The mixture A₂₀B₂ in a two-dimensional trap, with Gaussian forces

20 bosons A of mass 4 and two bosons B of mass 1 move in ℝ², each with p²/2m + ½mx² (ħ = ω = 1). A pair at distance r has V = −0.2 exp(−r²/4) for AA, V = −0.2 exp(−r²/4) for AB and V = −0.2 exp(−r²/4) for BB. E is the ground-state energy.

Bounds, including those on the pairs' levels, are rounded outwards (lower ones down, upper ones up). The gap and percentages come from the printed numbers.

The total mass is 80 + 2 = 82. Post's identity makes H − 1 a sum of pair terms ½wp² + ½kr² + V, with k = mm′/82 and w = (m + m′)²/(82mm′). Bazley's projection certifies their levels.
pair | number | k | w | √(wk) | first order | level ≥
AA | 190 | 8/41 | 2/41 | 0.09756 | 0.0976 − 0.1778 | −0.0820
AB | 40 | 2/41 | 25/328 | 0.06098 | 0.0610 − 0.1524 | −0.0996
BB | 1 | 1/82 | 2/41 | 0.02439 | 0.0244 − 0.1333 | −0.1315
So E ≥ 1 − 190 × 0.0820 − 40 × 0.0996 − 0.1315 = −18.6955.

The internal kinetic energy of A₂₀ and B₂ can be reshared, since any normalized mix of pᵢ − P/N, pⱼ − P′/N′ and two species' relative momentum is conjugate to r, with P and P′ their total momenta. A share s from N bosons of total mass M gives like pairs w = 4s/M, and n unlike pairs √w = Σ√(s(N − 1)²/Mn) + √((M + M′)²/82MM′n). A gives 0.96 (was 40/41) to AA and 0.04 (was 1/41) to AB; B gives 0.944 (was 40/41) to AB and 0.056 (was 1/41) to BB (0.32 s to optimize).
pair | w, rounded down | √(wk) | first order | level ≥
AA | 0.96 × 1/20 ≥ 0.048000 | 0.09678 | 0.0968 − 0.1779 | −0.0829
AB | [√(0.04 × 361/3200) + √(0.944 × 1/80) + √(41/3200)]² ≥ 0.083518 | 0.06383 | 0.0638 − 0.1507 | −0.0952
BB | 0.056 × 2 ≥ 0.11200 | 0.03696 | 0.0370 − 0.1138 | −0.1003
Now E ≥ 1 − 190 × 0.0829 − 40 × 0.0952 − 0.1003 = −18.6593.

From above take exp(−½Σar²), with a = 0.23 for AA, 0.076 for AB and 0.032 for BB. A pair has ⟨r²⟩ = R and ⟨exp(−r²/4)⟩ = (1 + R/4)^(−1), where R is its resistance in a network of conductances a. Modes within A have stiffness 20 × 0.23 + 2 × 0.076 = 4.752 and within B have stiffness 20 × 0.076 + 2 × 0.032 = 1.584. Energies are rounded up.
pair | R | (1/2)a(1/m + 1/m′) | (1/2)kR | ⟨V⟩ | all such pairs
AA | 2/4.752 ≈ 0.4208754 | 0.0575000 | 0.0410611 | −0.1809596 | −15.6557150
AB | (19/20)/4.752 + (1/2)/1.584 + 1/3.040 ≈ 0.84452 | 0.0475000 | 0.0205981 | −0.1651350 | −3.8814760
BB | 2/1.584 ≈ 1.262626 | 0.0320000 | 0.0076990 | −0.1520153 | −0.1123163
With the centre of mass, E ≤ −18.6495.

So −18.6593 ≤ E ≤ −18.6495. The gap 0.0098 is 0.024% of the trial state's Σ|⟨V⟩| = 41.1, and resharing closed 79% of Post's. Gaussians of the unrounded widths overshoot the reshared levels by totals of 0.0049 for AA, 0.0044 for AB and 0.0003 for BB, leaving 0.0002 for the trial state's extra kinetic energy and rounding.

Changing only AB gives:
V for AB | A's share to AB | Post | reshared | upper
0.2 exp(−r²/4) | 0.004 | −6.844 | −6.692 | −6.566
−0.1 exp(−r²/4) | 0.028 | −15.416 | −15.399 | −15.387
−0.4 exp(−r²/4) | 0.065 | −25.508 | −25.377 | −25.362